Model of an ion on its carrier and first blue sideband: bounds on ⟨σz⟩

A doublet (σz = ±1, σ₊ = σ₋† = |↑⟩⟨↓|) couples to an untruncated oscillator a. In units of a's quantum,
H = a†a + σz + (σ₊ + σ₋) + 0.6(a†σ₊ + aσ₋).
Enclose ⟨σz⟩ in the lowest of the states that H connects to |0,↑⟩ (no quanta).

Bounds are rounded outwards (lower ones down, upper ones up), and pivots are rounded down. Widths come from the printed numbers.

aσ₋ annihilates |0,↑⟩, and σ₋ and a†σ₊ alternately generate |0,↑⟩, |0,↓⟩, |1,↑⟩, |1,↓⟩, |2,↑⟩, …. In this chain d(n) = ⟨n|H|n⟩ and β(n) = ⟨n−1|H|n⟩², counting sites from 0.
|j,↑⟩: d(2j) = j + 1, β(2j) = 0.36j.
|j,↓⟩: d(2j+1) = j − 1, β(2j+1) = 1.
Thus d = 1, −1, 2, 0, 3, 1, 4, 2, … and β = 0, 1, 0.36, 1, 0.72, 1, 1.08, 1, ….

The lowest state is a trial state for H + εσz, whose lowest level therefore obeys E(ε) ≤ E(0) + ε⟨σz⟩. So E(0) is needed from above, and E(±ε) from below. The state ψ = (40, −100, 22, −16, 3, −1) has Σψ² = 12350 and Σdψ² = 1600 − 10000 + 968 + 27 + 1 = −7404, and the links subtract 2(4000√1 + 2200√0.36 + 352√1 + 48√0.72 + 3√1) ≥ 11431.4, so ⟨H⟩ ≤ (−7404 − 11431.4)/12350 ≤ −1.5251. Its own value of σz, (1600 − 10000 + 484 − 256 + 9 − 1)/12350 ≈ −0.661, is no bound.

For ε = 0.05, d(2j) = j + 1.05 and d(2j+1) = j − 1.05. For any weight q > 0, a link can lower the energy by at most qψ(n)² + (β/q)ψ(n−1)², by a completed square. So H ≥ diag R, with R(n) = d(n) − q(n) − β(n+1)/q(n+1) and q(0) = 0. The weights q(2j) = 0.8j and q(2j+1) = 0.8 give
R(2j) = j + 1.05 − 0.8j − 1.25 = 0.2j − 0.2,
R(2j+1) = j − 1.05 − 0.8 − 0.45 = j − 2.3.
Beyond site 5, R(n) ≥ R(6) = 0.4 ≥ x = −1.5592, so there the pivots of H − x, eliminated inwards by p(n) = d(n) − x − β(n+1)/p(n+1), are at least q(n). From q(6) = 2.4, rounding down:
p(5): 2.5092 − 1.08/2.4 → 2.0592
p(4): 4.6092 − 1/2.0592 → 4.1235
p(3): 1.5092 − 0.72/4.1235 → 1.3345
p(2): 3.6092 − 1/1.3345 → 2.8598
p(1): 0.5092 − 0.36/2.8598 → 0.3833
p(0): 2.6092 − 1/0.3833 → 0.0002
All are positive, so E(0.05) ≥ −1.5592.

For ε = −0.05, d(2j) = j + 0.95 and d(2j+1) = j − 0.95. The same q gives R(2j) = 0.2j − 0.3 and R(2j+1) = j − 2.2. Beyond site 5, R(n) ≥ R(6) = 0.3 ≥ x = −1.4925, and from q(6) = 2.4:
p(5): 2.5425 − 1.08/2.4 → 2.0925
p(4): 4.4425 − 1/2.0925 → 3.9646
p(3): 1.5425 − 0.72/3.9646 → 1.3608
p(2): 3.4425 − 1/1.3608 → 2.7076
p(1): 0.5425 − 0.36/2.7076 → 0.4095
p(0): 2.4425 − 1/0.4095 → 0.0004
So E(−0.05) ≥ −1.4925.

Hence ⟨σz⟩ ≥ (−1.5592 + 1.5251)/0.05 = −0.682 and ⟨σz⟩ ≤ (−1.5251 + 1.4925)/0.05 = −0.652. With more digits in the energies:
last site kept | ε | lower | upper | width/range of σz
2 | ±0.1 | −1.13 | −0.15 | 0.49
2 | ±0.01 | −5.30 | 4.02 | 4.7
2 | ±0.001 | −47.2 | 45.9 | 47
5 | ±0.1 | −0.686 | −0.648 | 0.019
5 | ±0.01 | −0.678 | −0.658 | 0.010
5 | ±0.001 | −0.75 | −0.59 | 0.080
9 | ±0.1 | −0.685 | −0.649 | 0.018
9 | ±0.01 | −0.6695 | −0.6659 | 0.0018
9 | ±0.001 | −0.66791 | −0.66755 | 1.8e-4

The curvature −E″(0) ≈ 0.35 adds about 0.35|ε| to the width at small ε, while errors in the energies are divided by |ε|. From the row with last site 9 and ε = ±0.001, −0.66791 ≤ ⟨σz⟩ ≤ −0.66755.